A two-dimensional donor in a 135° sector: local-energy bounds

In effective atomic units, H = −½∇² − 2/r acts in the 2D continuum region r < 2, 0 < φ < 3π/4, with ψ = 0 at r = 2 and ψ = 0 on the flat part of the boundary. The wave function is regular at r = 0. Bound E, the second level with the angular factor sin(4φ/3), from both sides. Levels are counted within that sector.

Bounds, including intermediate ones, are rounded outwards (lower ones down, upper ones up). Gaps and shortfalls come from the printed numbers.

Removing the wall at r = 2 lowers every level, to the Coulomb level n = 4/3 + 3/2 = 17/6, so E ≥ −2²/(2·(17/6)²) ≥ −0.2492. A share 0.29 of the kinetic energy holds −2/r above its level n = 11/6, −(72/121)/0.29. The other 0.71 sees the empty cavity, whose second level exceeds 7.014, so E ≥ 0.71·7.014 − (72/121)/0.29 ≥ 2.928. The tangent 2/r ≤ (175/288)/r² + 288/175 turns the empty cavity's Bessel order 4/3 into 3/4. That function's second positive zero exceeds 6.652, so E ≥ 6.652²/8 − 288/175 ≥ 3.885.

The angular factor is an eigenfunction of the angular Laplacian with eigenvalue −16/9. Put r = 2x and write the radial function as r^(4/3) f(x). On 0 < x < 1,
  Hf = [−3x f″ − 11f′ − 24f]/(24x).
The boundary condition is f(1) = 0. Any such f with one simple node and a bounded local energy e = Hf/f is the second eigenfunction of H − e, with eigenvalue 0, so E lies between the extremes of e. The node is put at x = 10/19. For e to stay finite, f needs f′(0) = −(24/11)f(0) (the cusp), f″(1) = −(11/3)f′(1) and f″(10/19) = −(209/30)f′(10/19).

The simplest choice is f = 9102500 − 19860000x − 26419025x² + 95578630x³ − 79997847x⁴ + 21595742x⁵ = (1 − x)(10 − 19x)(910250 + 653725x − 2475575x² + 1136618x³). Then e = (60818635 − 35648635x − 13639416x²)/(10923000 + 7844700x − 29706900x² + 13639416x³), which is least at x = 1 and greatest at x = 0, so 4.27 ≤ E ≤ 5.57.

Degree 9 allows:
  f = (1 − x)(10 − 19x)(24750 + 17775x − 44535x² − 27275x³ + 35059x⁴ + 23699x⁵ − 31553x⁶ + 8398x⁷) = 247500 − 540000x − 490575x² + 1356490x³ + 295400x⁴ − 1297946x⁵ − 336680x⁶ + 1449298x⁷ − 843049x⁸ + 159562x⁹,
  f′ = −540000 − 981150x + 4069470x² + 1181600x³ − 6489730x⁴ − 2020080x⁵ + 10145086x⁶ − 6744392x⁷ + 1436058x⁸,
  f″ = −981150 + 8138940x + 3544800x² − 25958920x³ − 10100400x⁴ + 60870516x⁵ − 47210744x⁶ + 11488464x⁷,
  24x·Hf = 26696100x − 57407190x² − 56187760x³ + 142174190x⁴ + 83672784x⁵ − 286127174x⁶ + 181037392x⁷ − 30028854x⁸ − 3829488x⁹,
  e = (1334805 + 1000575x − 2443850x² − 1879548x³ + 3376265x⁴ − 944049x⁵ − 100776x⁶)/(297000 + 213300x − 534420x² − 327300x³ + 420708x⁴ + 284388x⁵ − 378636x⁶ + 100776x⁷).
Expand both polynomials in x^j(1 − x)^(7 − j):
j | numerator | denominator | ratio
0 | 1334805 | 297000 | 4.4943
1 | 10344210 | 2292300 | 4.5126
2 | 31590505 | 6982380 | 4.5243
3 | 47628002 | 10595100 | 4.4953
4 | 38149248 | 8428308 | 4.5263
5 | 16508488 | 3675012 | 4.4921
6 | 3749564 | 829764 | 4.5188
7 | 343422 | 75816 | 4.5297
The denominators are positive, so f has no other zero and e is a weighted mean of the ratios. Rows 5 and 7, rounded outwards, prove 4.4920 ≤ E ≤ 4.5297.

The next level in the sector is Δ ≈ 6.88 higher. Polynomials that share a numerical solution's node, near x = 0.5263, are fitted to flatten e about its energy. Checked exactly, they give:
degree | lower | upper | gap/Δ | seconds
7 | 4.493 | 4.530 | 0.0054 | 0.01
9 | 4.51108 | 4.51181 | 1.1e-4 | 0.02
11 | 4.511435 | 4.511457 | 3.2e-6 | 0.03
13 | 4.51144560 | 4.51144599 | 5.7e-8 | 0.03

At E ≈ 4.511 the eigenfunction's series begins 1 − 2.18x − 2.00x² + 5.57x³ + 1.03x⁴ − 5.46x⁵, and f/247500 begins 1 − 2.18x − 1.98x² + 5.48x³ + 1.19x⁴ − 5.24x⁵. The printed f of degree 9 has ⟨r⟩ ≈ 1.062, against 1.062 for the eigenfunction (both uncertified). Its bounds are 0.0055 Δ apart, while its mean energy is only 3.5e-8 Δ above E (from unrounded values). With the node held at 10/19, the fit of degree 13 gives only 4.51122 ≤ E ≤ 4.51166, a gap of 6.4e-5 Δ. The comparison bounds fall short of the best upper bound by 0.69 Δ (free atom), 0.23 Δ (shared kinetic energy) and 0.091 Δ (inverse-square tangent).

Local-energy bounds on the same level with ∂ψ/∂r = −σψ at r = 2:
σ | lower | upper
0 | 1.9193 | 1.9194
0.5 | 2.2006 | 2.2007
5 | 3.5652 | 3.5653
∞ (ψ = 0) | 4.5114 | 4.5115